Quantum Max Cut on a graph with 14 vertices and 24 edges

On 14 qubits, hᵢⱼ = (1 − SWAPᵢⱼ)/2 projects on a singlet. Bound the top eigenvalue λ of Σ hᵢⱼ over the 24 edges 1–2, 1–7, 1–13, 2–3, 2–7, 3–4, 3–5, 4–5, 4–10, 5–6, 5–8, 6–7, 6–9, 6–14, 7–8, 8–9, 8–14, 9–10, 9–11, 10–11, 11–12, 12–13, 12–14, 13–14.

Bounds are rounded outwards (lower ones down, upper ones up). Percentages come from the printed bounds, and the share of λ that the matching achieves is rounded down.

Any state's score bounds λ from below. A maximum cut, {1,3,5,7,9,10,12,14} | {2,4,6,8,11,13}, misses 1–7, 3–5, 9–10, 12–14, and scores 20/2 as a product state. Singlets on the matching 1–13, 2–7, 3–5, 4–10, 6–14, 8–9, 11–12 leave 1/4 on the other edges, and score 7 + 17/4 = 11.25.

From above, a star of d edges has Σh ≤ (d+1)/2, so the positive parts of 2⟨h⟩ − 1 form a fractional matching. Its dual, yᵢ + yⱼ ≥ 1 with y = 1/2 on every vertex, gives λ ≤ (24 + 7)/2 = 15.5.

Squares of Hermitian operators are nonnegative, and expand by h² = h and {hᵢⱼ, hᵢₖ} = (hᵢⱼ + hᵢₖ − hⱼₖ)/2. Images are under the 16 symmetries generated by (6 8), (1 2)(3 13)(4 12)(5 14)(10 11) and (1 3 10 12)(2 4 11 13)(5 9 14 7).
  (4 − h₁,₂ − 2h₁,₇ − 3h₁,₁₃)² = 16 − 4.5h₁,₂ − 8h₁,₇ − 10.5h₁,₁₃ − h₂,₇ − 1.5h₂,₁₃ − 3h₇,₁₃, weight 10, 8 images
  (5 − 2(h₅,₆ + h₆,₇ + h₆,₉ + h₆,₁₄))² = 25 − 10(h₅,₆ + h₆,₇ + h₆,₉ + h₆,₁₄) − 2(h₅,₇ + h₅,₉ + h₅,₁₄ + h₇,₉ + h₇,₁₄ + h₉,₁₄), weight 21, 2 images
  (3 − 2(h₁,₂ + h₁,₇ + h₂,₇))² = 9 − 6(h₁,₂ + h₁,₇ + h₂,₇), weight 20, 4 images
The weighted sum is ≥ 0, with constant 8×10×16 + 2×21×25 + 4×20×9 = 3050. Dropping non-edges, each coefficient of −h should reach 210:
  1–2, 3–4, 10–11, 12–13: 2×10×4.5 + 20×6 = 210
  8 edges like 1–7: 10×8 + 10×1 + 20×6 = 210
  1–13, 2–3, 4–10, 11–12: 2×10×10.5 = 210
  8 edges like 5–6: 21×10 = 210
So λ ≤ 3050/210 < 14.5239.

Diagonalization certifies 13.0458 ≤ λ ≤ 13.0459. Measured from the lower end, the stars are 19% off and these squares 11%. At level k of a hierarchy, a semidefinite program finds the best sum of squares of degree-k polynomials in Paulis or swaps:
  Pauli level 1 (15 moments): λ ≤ 18.7501, 44% off
  swap level 1 (336 moments, 0.2 s): λ ≤ 13.6805, 4.9% off
  Pauli level 2 (336 moments, 0.5 s): λ ≤ 13.2941, 1.9% off

Uncertified ⟨h⟩ at swap level 1 (in brackets, the top eigenstate), for one edge of each symmetry class: 0.51 (0.62) on 1–2, 0.47 (0.38) on 1–7, 0.77 (0.64) on 1–13, 0.60 (0.62) on 5–6. The relaxation puts 24.011 on the 78 pairs within {1…13}, where a total spin ≥ 1/2 allows (13 − 1)(13 + 3)/8 = 24. That constraint with its symmetry images gains almost nothing.

Total spin 7 scores 0. For each lower total spin S, the top eigenvalue, and its bound from swap level 1 with ⟨hS²⟩ = S(S+1)⟨h⟩ imposed:
  S = 6, irrep [13,1], dimension 14 − 1 = 13: 3.5; bound 3.501
  S = 5, irrep [12,2], dimension 91 − 14 = 77: 6.071; bound 6.477
  S = 4, irrep [11,3], dimension 364 − 91 = 273: 8.339; bound 8.986
  S = 3, irrep [10,4], dimension 1001 − 364 = 637: 10.372; bound 10.909
  S = 2, irrep [9,5], dimension 2002 − 1001 = 1001: 11.936; bound 12.335
  S = 1, irrep [8,6], dimension 3003 − 2002 = 1001: 12.824; bound 13.283
  S = 0, irrep [7,7], dimension 3432 − 3003 = 429: 13.046; bound 13.671
Only S = 0 and 1 have bounds reaching λ.

By the printed squares alone, the matching achieves 11.25/14.5239 ≥ 77.4% of λ.